Ten spin-polarized electrons on Haldane's sphere at 2l = 18 with Coulomb repulsion in graphene's n = 1 level

N = 10 spin-polarized electrons share the 19 orbitals of one Landau level on a sphere, a finite shell with l = 9. That is one flux quantum above the value 2l = 2 N − 3 of the Moore–Read ν = 1/2 state. With n_m the number of pairs of angular momentum 2l − m (m odd), and Haldane's pseudopotentials V_m as coefficients,
H = 0.5498 n₁ + 0.3379 n₃ + 0.2663 n₅ + 0.2318 n₇ + 0.2114 n₉ + 0.1983 n₁₁ + 0.1898 n₁₃ + 0.1845 n₁₅ + 0.1818 n₁₇.
These are the rounded values for 1/r (in units of e²/εℓ) in graphene's n = 1 level (equal parts of n = 0 and n = 1), with r the chord in magnetic lengths ℓ and radius √(17/2). There is no neutralizing background. Bound the ground-state energy E.

Bounds are rounded outwards (lower ones down, upper ones up), and the certificate's constant down. Gaps come from the printed numbers.

The 9 numbers n_m ≥ 0 sum to 45. Spread evenly over the pair states they give 13.988, the mean energy of all 92,378 states. The occupations 1000111110000011110 of the L_z orbitals give E ≤ 13.277. An unrestricted determinant (0.2 s) gives E ≤ 13.180. The best vector in 2,934 occupation states (0.2 s) gives E ≤ 12.928. Gaps to the best upper bound are given as shares of the 1.060 gained below that mean.

Minimizing ⟨H⟩ over mean n_m, under conditions that every state obeys, bounds E from below. The rank-k density multipole has the square G_k = 10 + 2 Σ R_k(m) n_m ≥ 0, where the 6j symbol in R_k(m) = 19(−1)^m{9 9 18−m; 9 9 k} makes it a polynomial in x = (18 − m)(19 − m)/180 − 1: R₁ = x, R₂ = (180 x² + x − 60)/119. The nine holes form h_m = n_m − (1/19) w_m ≥ 0 pairs in a channel of w_m states, so n₁ ≥ 35/19, n₃ ≥ 31/19, n₅ ≥ 27/19 and so on.
With G₁ alone, the minimum 11.300 has n₅ = 25.2 and n₇ = 19.8, where R₁ ≈ 0.011, −0.267 and G₁ = 0. Dually, with rounded multipliers, every V_m ≥ 0.2649 + 0.1242 R₁, and Σ R_k n_m ≥ −5, so E ≥ 45·0.2649 − 5·0.1242 ≥ 11.299.
With G₁ and G₂ alone, the minimum 12.178 has n₃ ≈ 14.88, n₅ = 575/29 and n₁₇ = 175/17, where R₂ ≈ −0.333, −0.504, 0.967 and G₁ = G₂ = 0. Dually, again with rounded multipliers, every V_m ≥ 0.2989 + 0.1858 R₁ + 0.0689 R₂, so E ≥ 45·0.2989 − 5·0.2547 ≥ 12.177.
With G₁, …, G₃ alone, the minimum 12.481 has n₁ = 7/22, n₃ ≈ 24.36, n₉ = 3.5 and n₁₁ = 387/23, where R₃ ≈ −0.177, −0.424, 0.445, 0.228 and G₁ = G₂ = G₃ = 0.
With G₁, …, G₄ alone, the minimum 12.562 has n₁ ≈ 1.16, n₃ ≈ 22.26, n₉ = 567/44, n₁₁ ≈ 6.05 and n₁₇ ≈ 2.65, where R₄ ≈ −0.422, −0.029, −0.280, −0.432, 0.889 and G₁ = G₂ = G₃ = G₄ = 0.
Each row gives the bound, and the multipole that its minimum violates most, both from unrounded n_m.
conditions | E ≥ | gap | worst multipole | time
G_k, k ≤ 1 | 11.300 | 154% | G₂ = −31 | <1 ms
G_k, k ≤ 2 | 12.178 | 71% | G₃ = −23 | <1 ms
G_k, k ≤ 3 | 12.481 | 42% | G₉ = −11 | <1 ms
G_k, k ≤ 4 | 12.562 | 35% | G₁₆ = −3.2 | <1 ms
G_k, k ≤ 5 | 12.562 | 35% | G₁₆ = −3.2 | 1 ms
G_k, k ≤ 6 | 12.562 | 35% | G₁₆ = −3.2 | 1 ms
G_k, k ≤ 8 | 12.565 | 34% | G₉ = −4.4 | 2 ms
G_k, k ≤ 10 | 12.594 | 32% | G₁₁ = −3.5 | 3 ms
G_k, k ≤ 12 | 12.631 | 28% | all ≥ 0 | 3 ms
all G_k, holes | 12.634 | 28% | all ≥ 0 | 5 ms
Onsager's choice, subtracting the potential's own multipole expansion, gives 12.540 (gap 37%).

A rounded certificate for the full linear program subtracts
0.1321 G₁ + 0.0733 G₂ + 0.0246 G₃ + 0.0117 G₉ + 0.0162 G₁₀ + 0.0105 G₁₁ + 0.0009 h₇ + 0.0117 h₁₇
from H, leaving the constant −2.68107 and pair energies ≥ 0.34025. So E ≥ 45·0.34025 − 2.68107 ≥ 12.630. The best trial state's excess of 0.298 over that sits, by unrounded values, in G₂ (26%), G₃ (26%), G₁₀ (14%), G₉ (12%), G₁₁ (11%) and G₁ (6%), with the other 5% in smaller terms. The unrounded certificate, which isn't printed, proves the stronger 12.634.

For cubic O, O†O + OO† has no three-body part, so it constrains the n_m too. Its positivity for O = a†a†a† (T1: 23 blocks up to 3×3, 40 ms) gives 12.791 (gap 13%). Adding O = a†a†a (T2: 27 blocks up to 9×9, 90 ms) gives 12.850 (gap 7.4%). In all, 12.850 ≤ E ≤ 12.928, with the lower bound from the run with T2, whose own certificate isn't printed.

The mean n_m at each optimum, and the structure factor from all the unrounded n_m (uncertified):
m | x | spread evenly | linear program | + T1, T2 | best trial
1 | 0.70 | 9.21 | 2.24 | 4.02 | 4.59
3 | 0.33 | 8.16 | 17.45 | 13.56 | 12.41
5 | 0.01 | 7.11 | 6.27 | 7.12 | 7.13
7 | −0.27 | 6.05 | 1.21 | 3.95 | 5.07
9 | −0.50 | 5.00 | 5.46 | 5.01 | 5.27
11 | −0.69 | 3.95 | 7.01 | 5.59 | 4.78
13 | −0.83 | 2.89 | 4.46 | 3.86 | 3.33
15 | −0.93 | 1.84 | 0.76 | 1.63 | 1.79
17 | −0.99 | 0.79 | 0.16 | 0.27 | 0.65
G_k/10 for k = 1, …, 12, linear program: 0, 0, 0, 0.28, 2.55, 1.43, 0.55, 0.37, 0, 0, 0, 0.41.
+ T1, T2: 0.00, 0.09, 0.24, 0.56, 1.77, 1.05, 0.67, 0.42, 0.25, 0.18, 0.26, 0.40.
Best trial: 0.01, 0.11, 0.31, 0.71, 1.39, 1.06, 0.67, 0.43, 0.30, 0.27, 0.32, 0.43.

Adding ⟨H⟩ ≤ 12.928 and extremizing each quantity proves that every ground state has 4.00 ≤ ⟨n₁⟩ ≤ 4.93, 11.04 ≤ ⟨n₃⟩ ≤ 13.79, 6.24 ≤ ⟨G₅⟩ ≤ 18.49 and G₁ ≤ 0.634. As L(L + 1) = 90 G₁, its angular momentum is L ≤ 7, out of a possible 45.